Temple's bound for H₅⁴⁺ as a centred trigonal pyramid

Nucleus 1 (charge 1) is at (0,0,0); nuclei 2–4 (charge 1) are at height z = 0, 3 from the z axis, at azimuths 0°, 120° and 240°; nucleus 5 (charge 1) is at (0,0,1.8). They are held fixed. An electron in ℝ³, at distances r₁, …, r₅ from them, has H = −½Δ − 1/r₁ − … − 1/r₅ in atomic units. We enclose its ground energy E from a trial function's mean ⟨H⟩ and variance σ².

Bounds are rounded outwards (lower ones down, upper ones up), and gaps come from the printed numbers. Each basis's ⟨H⟩ and Eckart's numerator are rounded up, and ρ and Eckart's denominator down.

The point group C₃v makes the sites within {2–4} equivalent. The distances, which the sums use unrounded, are
site | to 1 | to 2 | to 3 | to 4 | to 5 | others' charge/distance, summed | ⟨H⟩ in its 1s orbital
1 | 0 | 3 | 3 | 3 | 1.8 | 1.56 | −2.00
2 | 3 | 0 | 5.20 | 5.20 | 3.50 | 1.00 | −1.50
5 | 1.8 | 3.50 | 3.50 | 3.50 | 0 | 1.41 | −1.87

The ground state has no node, so the group leaves it unchanged, and all trial functions below are invariant too. If ρ is at most the next level of that symmetry, then ⟨(H−E)(H−ρ)⟩ ≥ 0, so E ≥ ⟨H⟩ − σ²/(ρ − ⟨H⟩) once ⟨H⟩ < ρ. Birman–Schwinger with N Sturmian shells on each of the 5 sites and a bounded tail certifies these floors under the first three such levels:
N | lowest | second | third | time
2 | −2.88 | −2.73 | −2.64 | 20 ms
4 | −2.19 | −1.74 | −1.66 | 20 ms
6 | −2.14 | −1.60 | −1.47 | 30 ms
8 | −2.13 | −1.57 | −1.44 | 90 ms
12 | −2.12 | −1.56 | −1.42 | 0.5 s
16 | −2.119 | −1.556 | −1.410 | 3.4 s
So take ρ = −1.56.

As a first trial function u, add up
2e^(−0.12r₁²) + 10e^(−0.6r₁²) + 6e^(−4r₁²);
e^(−0.6rᵢ²) for i = 2–4;
7e^(−0.6r₅²) + 4e^(−4r₅²).
With T = −½Δ and V = T − H, normalized u has ⟨T⟩ = 0.581, ⟨V⟩ = 2.666, ‖Tu‖² = 1.133, 2⟨Tu,Vu⟩ = 4.754 and ⟨V²⟩ = 8.303. So ⟨H⟩ is in [−2.086, −2.085] and σ² = ‖Hu‖² − ⟨H⟩² ≈ 1.133 − 4.754 + 8.303 − 4.350, from unrounded integrals, is at most 0.332, which gives E ≥ −2.086 − 0.332/0.525 ≥ −2.72.

Now give each site Gaussians with exponents 0.03×2.5ʲ, j = 0–31 for s, 1–10 for p, 1–6 for d and 2–4 for f, and keep their combinations of that symmetry; the interval integrals take 5.3 s. Temple uses the Ritz vector, and Lehmann's bound is Temple's maximized over the basis, which grows in j or in angular momentum, whichever gives the smaller σ². The split is the percentage of σ² within 0.1 of a site, from 0.1 to 1, and beyond 1 (uncertified).
basis | size | ⟨H⟩ | σ² ≤ | split | Temple | Lehmann | its gap/(−E)
s, j≤3 | 12 | −2.050 | 0.450 | 35/53/12 | −2.97 | −2.78 | 34%
s, j≤6 | 21 | −2.098 | 0.274 | 76/18/6 | −2.61 | −2.49 | 19%
s, j≤10 | 33 | −2.099 | 0.0788 | 60/22/18 | −2.25 | −2.23 | 6.2%
s, j≤15 | 48 | −2.0995 | 0.0365 | 13/47/40 | −2.168 | −2.154 | 2.6%
sp, j≤15 | 88 | −2.1167 | 0.00624 | 77/12/11 | −2.128 | −2.128 | 0.53%
sp, j≤20 | 103 | −2.11676 | 0.00192 | 27/37/36 | −2.1203 | −2.1200 | 0.15%
spd, j≤20 | 133 | −2.11700 | 0.000687 | 73/9/18 | −2.1183 | −2.1182 | 0.057%
spd, j≤25 | 148 | −2.117002 | 0.000244 | 24/26/50 | −2.11745 | −2.11738 | 0.018%
spdf, j≤25 | 172 | −2.117027 | 7.66×10⁻⁵ | 66/16/18 | −2.11717 | −2.11716 | 0.0063%
spdf, j≤31 | 190 | −2.1170279 | 2.99×10⁻⁵ | 13/41/46 | −2.117082 | −2.117076 | 0.0023%
In the last row Temple's bound is 2.99×10⁻⁵/0.557 ≈ 5.4×10⁻⁵ under ⟨H⟩, and beats the Sturmian floor −2.119.

Raising the top exponent from 7.3 to 286 divides σ² by 3.5 and lifts Temple's bound by 0.36, while the unrounded ⟨H⟩ moves by 0.001. A missing cusp costs variance in proportion to (charge × ψ)² at the site. The best ψ has |ψ| = 0.53 at {1}, |ψ| = 0.058 at {2–4} and |ψ| = 0.40 at {5}, which, counting every site, predicts shares of 62%, 2% and 36% (rounded to total 100%); within 0.1 of the sites, the row sp, j≤15 has 62%, 2% and 36%.

Leaving out some of the 190 functions moves the two unrounded bounds as follows:
left out | ⟨H⟩ rises by | Lehmann falls by
j>10 | 6.1×10⁻⁶ | 0.075
exponents up to 0.075 | 7.1×10⁻⁷ | 3.7×10⁻⁶
p | 0.0068 | 0.013
d | 0.00013 | 0.0013
f | 2.5×10⁻⁵ | 0.00022
those on {1} | 0.029 | 0.053
those on {2–4} | 0.0022 | 0.0017
those on {5} | 0.015 | 0.010

The second level's floor from N = 2, −2.73, is under E itself and can't serve as ρ. With ρ = −1.74 from N = 4, Temple's last gap would be 7.9×10⁻⁵ in place of 5.4×10⁻⁵. Lehmann's method with two levels under ρ = −1.41 gives E ≥ −2.117066. Its floor for the second level of this symmetry, with the second Ritz value, puts that level in [−1.55349, −1.55333], which is [0.56353, 0.56374] above E. By Eckart's inequality, at most (⟨H⟩ − E)/(ρ − E) ≤ 3.9×10⁻⁵/0.557 ≤ 7.1×10⁻⁵ of the last Ritz vector's squared norm lies outside the true state. Altogether −2.117066 ≤ E ≤ −2.1170279.